Weighted clusters for the spin-1 bilinear-biquadratic model on the triangle-decorated honeycomb lattice, J = (1, 1), b = 0.5

Spins 1 sit on the infinite honeycomb lattice with an extra site joined to both ends of every bond. Its 2D cell has five sites (A1, A2, B1 to B3), and A2(−1,0) is A2 shifted by (−1,0) cells. Each cell's nine bonds form two symmetry classes:
class 1, J₁ = 1: A1–A2, A1–A2(−1,0), A1–A2(0,−1) (original bonds, making a connected net)
class 2, J₂ = 1: A1–B1(0,−1), A1–B2, A1–B3(−1,0), A2–B1, A2–B2, A2–B3 (making a connected net)
H = Σ J [Sᵢ·Sⱼ + b (Sᵢ·Sⱼ)²] counts each bond once, with b = 0.5 and ħ = 1. Bound the ground-state energy per site, e.

Bounds are rounded outwards (lower ones down, upper ones up). Unless stated otherwise, gaps and percentages come from the printed numbers.

Let c₁, c₂ be the means of ⟨S·S⟩ over each class and q₁, q₂ those of ⟨(S·S)²⟩ over each class. Then e = 0.6 c₁ + 1.2 c₂ + 0.3 q₁ + 0.6 q₂. One bond has S·S = −2, −1, 1 at total spin 0, 1, 2, with levels 0, −0.5, 1.5. Term by term, e ≥ −(9/5) × 0.5 = −0.9000.

Any state bounds e from above. These repeat a unit along the given cell vectors, perhaps with commuting or disjoint gates on top, so that interval arithmetic can evaluate them on the infinite lattice.
optimized unit | repeated by | e ≤
five unentangled spins | (1,0) (0,1) | 0.4765
two 10-site clusters | (2,−2) (1,1) | 0.1877
two 10-site clusters joined by four 3-site gates | (2,−2) (1,1) | 0.1320

For Anderson's cluster bound, spread one cell's total couplings, 3 for c₁, 6 for c₂, 1.5 for q₁ and 3 for q₂, over the matching terms in a cluster, to make an operator W. Averaged over its symmetry copies, ⟨W⟩ = 5e in the ground state, so e ≥ λ/5 for its lowest eigenvalue λ. The weights can be tuned, and other terms added with weights that cancel over equivalent places, since neither changes that average. These are six of 32 clusters tried with tuned weights, each the best trade-off of bound and simplicity in its size range, except IV, picked as a weaker contrast:
I, A1 with three of its six neighbours: A1, A2, B1(0,−1), B3(−1,0)
II, A1 with four of its six neighbours: A1, B1(0,−1), B3(−1,0), A2(−1,0), A2(0,−1)
III, A1 with its six neighbours: A1, B2, B1(0,−1), B3(−1,0), A2, A2(−1,0), A2(0,−1)
IV, B1 with its two neighbours and four further sites: B1, A2, A1(0,1), A1, A1(1,0), A2(0,1), A2(−1,1)
V, A1 with five of its six neighbours and two further sites: A1, B2, B1(0,−1), B3(−1,0), A2(−1,0), A2(0,−1), B2(−1,0), B2(0,−1)
VI, A1 with its six neighbours and two further sites: A1, B2, A2, B1(0,−1), B3(−1,0), A2(−1,0), A2(0,−1), B2(−1,0), B2(0,−1)

The table has certified lower bounds on e, with the number of free weights in brackets. The gap is from a row's best bound to the best trial state's energy, relative to 1.0680, that state's depth below the infinite-temperature energy 1.2.
cluster | sites | bonds by class | equal weights | tuned weights | added pair terms | added four-site terms | gap | seconds
I | 4 | 1+2 | −0.4349 | none free | none free | none free | 53% | <0.1
II | 5 | 2+4 | −0.4053 | −0.2346 (2) | none free | none free | 34% | 0.2
III | 7 | 3+6 | −0.2583 | 0.0029 (2) | none free | none free | 12% | 0.2
IV | 7 | 5+2 | −0.5216 | −0.4228 (2) | −0.4199 (4) | −0.4164 (5) | 51% | 0.4
V | 8 | 2+7 | −0.2306 | −0.0521 (6) | −0.0442 (14) | −0.0385 (29) | 16% | 3
VI | 9 | 3+8 | −0.2431 | 0.0043 (10) | 0.0049 (22) | not run | 12% | 6
On VI, tuned weights close 66% of the gap from −0.2431 and added pair terms 0.16%. The 5 sites of II beat the 7 of IV by 0.1818.

Number the sites of VI from 1 to 9. Each row's terms share its weight evenly.
for | terms | equal weight | mean in a ground state of that W | tuned weight
c₁ | 1–3 | 1 | −0.793 | 0.9824
c₁ | 1–6, 1–7 | 2 | −0.497 | 2.0176
c₂ | 1–2 | 0.75 | −0.710 | 1.7628
c₂ | 1–4, 1–5 | 1.5 | −0.527 | 3.5579
c₂ | 2–3 | 0.75 | −1.000 | 0.1774
c₂ | 4–7, 5–6 | 1.5 | −1.007 | 0.4278
c₂ | 6–8, 7–9 | 1.5 | −0.957 | 0.0741
q₁ | 1–3 | 0.5 | 1.265 | 0.5165
q₁ | 1–6, 1–7 | 1 | 1.385 | 0.9835
q₂ | 1–2 | 0.375 | 1.235 | 1.0646
q₂ | 1–4, 1–5 | 0.75 | 1.319 | 2.1414
q₂ | 2–3 | 0.375 | 1.003 | −0.0996
q₂ | 4–7, 5–6 | 0.75 | 1.036 | −0.2087
q₂ | 6–8, 7–9 | 0.75 | 1.291 | 0.1023
Equal weights let c₂ be −1.007 on 4–7 but −0.527 on the equivalent 1–4. Tuning gives these two terms the weights 0.21 and 1.8, and both means become −0.754 in a mixture of the tuned W's lowest states. For total Sᶻ = 0, 1, 2, 3, 4, W's lowest levels are 0.0215, 0.0215, 0.0215, 0.0266, 0.0305, and no other sector goes below the least of them. With these rounded weights, interval Cholesky factorization proves W ≥ 0.0215, so e ≥ 0.0043.

That optimum still tells apart operators that the lattice makes equivalent. Added terms equalize the sets (a), (b) and (c) in turn, each the best of up to four tried, using six of the twelve further free weights.
set | added terms | mean just before its turn | weight
(a) | S·S on 1–8, 1–9 | 0.361 | −0.0402
(a) | S·S on 2–6, 2–7 | 0.418 | 0.0108
(a) | S·S on 3–4, 3–5 | 0.438 | 0.0354
(a) | S·S on 4–6, 5–7 | 0.426 | −0.006
(b) | (S·S)² on 2–4, 2–5 | 1.234 | −0.0631
(b) | (S·S)² on 4–5 | 1.230 | −0.0189
(b) | (S·S)² on 4–9, 5–8 | 1.305 | 0.082
(c) | S·S on 3–6, 3–7 | 0.098 | 0.008
(c) | S·S on 6–7 | 0.085 | −0.008
The 14 earlier weights are now 0.9852, 2.0148, 1.7875, 3.5787, 0.167, 0.4139, 0.0529, 0.4987, 1.0013, 1.0622, 2.1054, −0.097, −0.2059, 0.1353. With this rounding, W ≥ 0.0246, so e ≥ 0.0049, a gain of 0.0006. With unrounded weights, the three steps bring 17.5%, 80.4% and 2.1% of the gain.

So 0.0049 ≤ e ≤ 0.1320, which is 0.3445 to 0.4716 below the unentangled state's 0.4765.
uncertified mean | optimum of cluster VI | best trial state | difference × coefficient in e
c₁ | −0.4568 | −0.3449 | 0.0671
c₂ | −0.7504 | −0.7415 | 0.0107
q₁ | 1.3663 | 1.3684 | 0.0006
q₂ | 1.2828 | 1.3636 | 0.0485
The last column adds up to 0.1269, which differs from cluster VI's gap of 0.1271 owing to rounding.

Retuning cluster III, without added terms, at other values of b gives these bounds, beside its uncertified means:
b | e ≥ | c₁ | c₂ | q₁ | q₂
−0.1 | −1.5826 | −0.07 | −1.01 | 1.34 | 2.05
0.1 | −1.0085 | −0.37 | −0.88 | 1.35 | 1.59
0.3 | −0.4832 | −0.45 | −0.81 | 1.37 | 1.41
0.7 | 0.4619 | −0.41 | −0.72 | 1.33 | 1.20
0.9 | 0.9018 | −0.36 | −0.69 | 1.30 | 1.15
1.3 | 1.6763 | −0.14 | −0.53 | 1.03 | 1.02
Used as a trial state at another b, the original ground state has energy e + (0.6 q₁ + 1.2 q₂)(b − 0.5), which can't be below that row's bound. Since e ≤ 0.1320, b = 1.3 gives 0.6 q₁ + 1.2 q₂ ≥ (1.6763 − 0.1320)/0.8 ≥ 1.930 and b = 0.1 gives 0.6 q₁ + 1.2 q₂ ≤ (−1.0085 − 0.1320)/(−0.4) ≤ 2.852.